Ten spin-polarized fermions on Haldane's sphere at 2l = 22 with dipolar repulsion

N = 10 spin-polarized fermions share the 23 orbitals of one Landau level on a sphere, a finite shell with l = 11. That is one flux quantum above the value 2l = 2 N + 1 of the anti-Pfaffian ν = 1/2 state. With n_m the number of pairs of angular momentum 2l − m (m odd), and Haldane's pseudopotentials V_m as coefficients,
H = 2.4704 n₁ + 0.3312 n₃ + 0.156 n₅ + 0.0993 n₇ + 0.073 n₉ + 0.0584 n₁₁ + 0.0495 n₁₃ + 0.0439 n₁₅ + 0.0403 n₁₇ + 0.038 n₁₉ + 0.0369 n₂₁.
These are the rounded values for 10/r³ in the n = 0 Landau level, with r the chord in magnetic lengths ℓ and radius √11. There is no neutralizing background. Bound the ground-state energy E.

Bounds are rounded outwards (lower ones down, upper ones up), and the certificate's constant down. Gaps come from the printed numbers, and the shares of the excess are rounded to sum to 100%.

The 11 numbers n_m ≥ 0 sum to 45. Spread evenly over the pair states they give 23.73, the mean energy of all 1,144,066 states. The occupations 10000111110000000111100 of the L_z orbitals give E ≤ 15.99. An unrestricted determinant (0.1 s) gives E ≤ 14.63. The best vector in 27,718 occupation states (2 s) gives E ≤ 11.58. Gaps to the best upper bound are given as shares of the 12.15 gained below that mean.

Minimizing ⟨H⟩ over mean n_m, under conditions that every state obeys, bounds E from below. The rank-k density multipole has the square G_k = 10 + 2 Σ R_k(m) n_m ≥ 0, where the 6j symbol in R_k(m) = 23(−1)^m{11 11 22−m; 11 11 k} makes it a polynomial in x = (22 − m)(23 − m)/264 − 1: R₁ = x, R₂ = (264 x² + x − 88)/175.
With G₁ alone, the minimum 4.35 has n₇ ≈ 40.86 and n₉ = 120/29, where R₁ ≈ −0.091, −0.311 and G₁ = 0. Dually, with rounded multipliers, every V_m ≥ 0.1101 + 0.1197 R₁, and Σ R_k n_m ≥ −5, so E ≥ 45·0.1101 − 5·0.1197 ≥ 4.35.
With G₁ and G₂ alone, the minimum 5.92 has n₃ ≈ 1.08, n₅ ≈ 33.10 and n₂₁ ≈ 10.82, where R₂ ≈ −0.209, −0.464, 0.977 and G₁ = G₂ = 0. Dually, again with rounded multipliers, every V_m ≥ 0.2034 + 0.4056 R₁ + 0.2415 R₂, so E ≥ 45·0.2034 − 5·0.6471 ≥ 5.91.
With G₁, …, G₃ alone, the minimum 7.29 has n₃ ≈ 13.13, n₅ ≈ 13.09, n₁₃ ≈ 15.15 and n₁₅ ≈ 3.64, where R₃ ≈ −0.455, −0.241, 0.281, −0.034 and G₁ = G₂ = G₃ = 0.
With G₁, …, G₄ alone, the minimum 7.37 has n₃ ≈ 14.07, n₅ ≈ 10.90, n₁₁ ≈ 6.26, n₁₃ ≈ 11.66 and n₂₁ ≈ 2.11, where R₄ ≈ −0.220, 0.274, −0.283, −0.435, 0.924 and G₁ = G₂ = G₃ = G₄ = 0.
Each row gives the bound, and the multipole that its minimum violates most, both from unrounded n_m.
conditions | E ≥ | gap | worst multipole | time
G_k, k ≤ 1 | 4.35 | 60% | G₂ = −33 | <1 ms
G_k, k ≤ 2 | 5.92 | 47% | G₃ = −28 | <1 ms
G_k, k ≤ 3 | 7.29 | 35% | G₁₂ = −5.5 | <1 ms
G_k, k ≤ 4 | 7.37 | 35% | G₁₃ = −3.4 | 1 ms
G_k, k ≤ 5 | 7.37 | 35% | G₁₃ = −3.4 | 1 ms
G_k, k ≤ 6 | 7.37 | 35% | G₁₃ = −3.4 | 2 ms
G_k, k ≤ 8 | 7.38 | 35% | G₁₉ = −1.7 | 2 ms
G_k, k ≤ 10 | 7.38 | 35% | G₁₃ = −0.81 | 3 ms
G_k, k ≤ 12 | 7.38 | 35% | G₁₃ = −1.3 | 5 ms
G_k, k ≤ 16 | 7.38 | 35% | all ≥ 0 | 9 ms

A rounded certificate for the full linear program subtracts
0.244 G₁ + 0.188 G₂ + 0.088 G₃ + 0.021 G₄ + 0.001 G₁₃
from H, leaving the constant −5.4200 and pair energies ≥ 0.2830. So E ≥ 45·0.2830 − 5.4200 ≥ 7.31. The best trial state's excess of 4.27 over that sits, by unrounded values, in n₁ (83%), G₃ (5%) and G₂ (5%), with the other 7% in smaller terms. The unrounded certificate, which isn't printed, proves the stronger 7.38.

For cubic O, O†O + OO† has no three-body part, so it constrains the n_m too. Its positivity for O = a†a†a† (T1: 29 blocks up to 4×4, 50 ms) gives 7.55 (gap 33%). Adding O = a†a†a (T2: 33 blocks up to 11×11, 0.1 s) gives 10.19 (gap 11%). In all, 10.19 ≤ E ≤ 11.58, with the lower bound from the run with T2, whose own certificate isn't printed.

The mean n_m for m ≤ 19 at each optimum, and the structure factor from all the unrounded n_m (uncertified):
m | x | spread evenly | linear program | + T1, T2 | best trial
1 | 0.75 | 7.65 | 0 | 1.36 | 2.06
3 | 0.44 | 6.94 | 14.11 | 13.20 | 11.92
5 | 0.16 | 6.23 | 10.78 | 6.40 | 6.43
7 | −0.09 | 5.51 | 0 | 3.18 | 4.13
9 | −0.31 | 4.80 | 0 | 4.61 | 4.88
11 | −0.50 | 4.09 | 7.45 | 5.58 | 5.10
13 | −0.66 | 3.38 | 9.31 | 4.37 | 4.01
15 | −0.79 | 2.67 | 1.11 | 2.83 | 2.73
17 | −0.89 | 1.96 | 0 | 1.73 | 1.84
19 | −0.95 | 1.25 | 1.36 | 1.17 | 1.27
G_k/10 for k = 1, …, 12, linear program: 0, 0, 0, 0, 2.31, 2.48, 0.01, 1.13, 0.87, 0.16, 0.42, 0.
+ T1, T2: 0.00, 0.09, 0.21, 0.40, 1.50, 1.84, 1.09, 0.73, 0.49, 0.32, 0.24, 0.29.
Best trial: 0.02, 0.11, 0.27, 0.57, 1.32, 1.61, 1.06, 0.73, 0.51, 0.38, 0.32, 0.36.

Adding ⟨H⟩ ≤ 11.58 and extremizing each quantity proves that every ground state has 1.35 ≤ ⟨n₁⟩ ≤ 2.19, 10.07 ≤ ⟨n₃⟩ ≤ 13.88, 7.85 ≤ ⟨G₆⟩ ≤ 25.72 and G₁ ≤ 1.77. As L(L + 1) = 132 G₁, its angular momentum is L ≤ 14, out of a possible 65.